TM gap above band 3 of a hexagonal photonic crystal of round rods, with plane group p31m

Light in the plane of an infinite crystal obeys −∇²E = (2πν)² εE, for the field perpendicular to the plane, where ν is 1 over the vacuum wavelength. The cell is spanned by two unit vectors 120° apart. With centres in fractional coordinates, ε = 16 in discs of radius 0.03 centred at (0, 0.2), (0.2, 0) and (0.8, 0.8); ε = 16 in discs of radius 0.05 centred at (1/3, 2/3) and (2/3, 1/3); and ε = 1 elsewhere. Bound max ν₃(k) and min ν₄(k) over the Brillouin zone.

Bounds, including that on |k|, are rounded outwards (lower ones down, upper ones up). So are the percentages that bound gap/midgap, which come from the printed bounds on ν.

Wave vectors are listed in the reciprocal basis, so exp(2πi G·r) is periodic for integers G = (h, j), and |G|² = (4/3)[h² + hj + j²]. The discs fill f = 3×π×0.03²/(√3/2) ≈ 0.009795 and 2×π×0.05²/(√3/2) ≈ 0.01814 of the cell. So ε has mean 1.419 and Fourier coefficients 15 × Σ f F S, where F = 2J₁(x)/x at x = 2π|G| × radius, and S is the mean of exp(−2πi G·r) over the centres. These are the first few, with each entry calculated from unrounded values:

G | G² | x | F | S | coefficient
(1, 0) | 4/3 | 0.22, 0.36 | 0.994, 0.984 | 0.539, −0.5 | −0.055
(1, 1) | 4 | 0.38, 0.63 | 0.982, 0.951 | −0.064 − 0.438i, 1 | 0.250 − 0.063i
(2, 0) | 16/3 | 0.44, 0.73 | 0.976, 0.936 | −0.206, −0.5 | −0.157
(2, 1) | 28/3 | 0.58, 0.96 | 0.959, 0.889 | −0.436 − 0.709i, −0.5 | −0.182 − 0.100i
(3, 0) | 12 | 0.65, 1.09 | 0.948, 0.859 | −0.206, 1 | 0.205
(2, 2) | 16 | 0.75, 1.26 | 0.931, 0.815 | −0.436 − 0.709i, 1 | 0.162 − 0.097i
(3, 1) | 52/3 | 0.78, 1.31 | 0.925, 0.801 | −0.064 − 0.438i, −0.5 | −0.118 − 0.060i

Write [g] for a function's matrix in the kept plane waves. Ritz's method, with [ε], gives upper bounds. By Cauchy–Schwarz, multiplication by a positive g is at least the operator that is [1/g]⁻¹ on those waves and 0 on the rest. Apply that to g = c − ε, with a constant c > 16. The omitted waves then decouple and see ε = c. So replacing [ε] by c − [1/g]⁻¹ gives lower bounds, so long as each omitted wave has |k + G|² ≥ cν².

Symmetry and time reversal leave 1/12 of the zone, a triangle with corners Γ = (0, 0), M = (1/2, 0) and K = (1/3, 1/3). There |k| ≤ 0.667, so c = (least omitted |G| − 0.667)²/1.01², rounded down, serves up to ν = 1.01. Where a coarse search puts the edges:

waves | next G² | c | ν₃ at Γ | ν₄ at M | time
13 | 16/3 | 2.64 | ≤ 0.857, no lower bound | ≤ 0.915, no lower bound | 3 ms
43 | 52/3 | 11.9 | ≤ 0.819, no lower bound | ≤ 0.900, no lower bound | 4 ms
121 | 48 | 38.4 | [0.748, 0.798] | [0.837, 0.887] | 38 ms
349 | 388/3 | 112 | [0.7826, 0.7896] | [0.8722, 0.8791] | 0.6 s

With 349 waves, the symmetry points and corners have:

k | vacuum ν² | ν₃ | ν₄
Γ | 0, 4/3 (×6) | [0.782, 0.790] | [0.924, 0.935]
M | 1/3 (×2), 1 (×2) | [0.692, 0.698] | [0.872, 0.880]
K | 4/9 (×3), 16/9 (×3) | [0.567, 0.573] | [0.918, 0.927]

The quadratic form is convex in k. So on a triangle, the top Ritz value in the centre's three lowest states is greatest at a corner, and bounds ν₃ from above. Five triangles give ν₃ ≤ 0.801:

corners | its ν there
Γ, (1/8, 0), (1/12, 1/12) | 0.801, 0.775, 0.772
(1/12, 1/12), (1/4, 0), (1/6, 1/6) | 0.773, 0.743, 0.712
(1/8, 0), (1/4, 0), (1/12, 1/12) | 0.775, 0.738, 0.771
(1/6, 1/6), M, K | 0.715, 0.739, 0.588
(1/4, 0), M, (1/6, 1/6) | 0.739, 0.706, 0.720

For ν₄, take the lower-bound form, replace it by its tangent in k at the centre, and add a large penalty, of rank three, on its own three lowest states there. The least eigenvalue is then at most ν₄², and concave in k, so it's least at a corner. Five triangles give ν₄ ≥ 0.853:

corners | its ν there
Γ, (1/4, 0), (1/6, 1/6) | 0.892, 0.887, 0.885
(1/6, 1/6), (1/3, 1/12), K | 0.891, 0.872, 0.900
(1/4, 0), M, (1/6, 1/6) | 0.887, 0.853, 0.884
(1/3, 1/12), (5/12, 1/6), K | 0.869, 0.892, 0.906
(1/3, 1/12), M, (5/12, 1/6) | 0.881, 0.859, 0.884

Now bisect the worst cell repeatedly, each half keeping its parent's bound if that is better.

triangles | max ν₃ ≤ | min ν₄ ≥ | gap/midgap ≥ | time
1 + 1 | 0.894 | 0.830 | not proved | 0.3 s
5 + 5 | 0.801 | 0.853 | 6.2% | 1.7 s
20 + 20 | 0.790 | 0.871 | 9.7% | 6.9 s
20 + 80 | 0.790 | 0.872 | 9.8% | 26 s

So 0.790 < ν < 0.872 has no TM mode. Conversely ν₃ ≥ 0.7826 at Γ and ν₄ ≤ 0.8791 at M, which encloses both edges and limits the ratio to 11.7%. Before rounding, the cutoff's uncertainty in those two levels makes up nearly all of the enclosures' combined width. Those two Ritz states hold 67% and 36% of their electric energy where ε = 16.

TE modes fill this gap: band 2 runs from below 0.568 at M to above 1.009 at Γ.

With 151 waves and other sizes:

radius | max ν₃ | min ν₄
0.015, 0.035 | [0.892, 0.966] | [0.952, 0.977]
0.025, 0.045 | [0.783, 0.849] | [0.868, 0.925]
0.035, 0.055 | [0.697, 0.746] | [0.775, 0.840]
0.045, 0.065 | [0.629, 0.663] | [0.698, 0.747]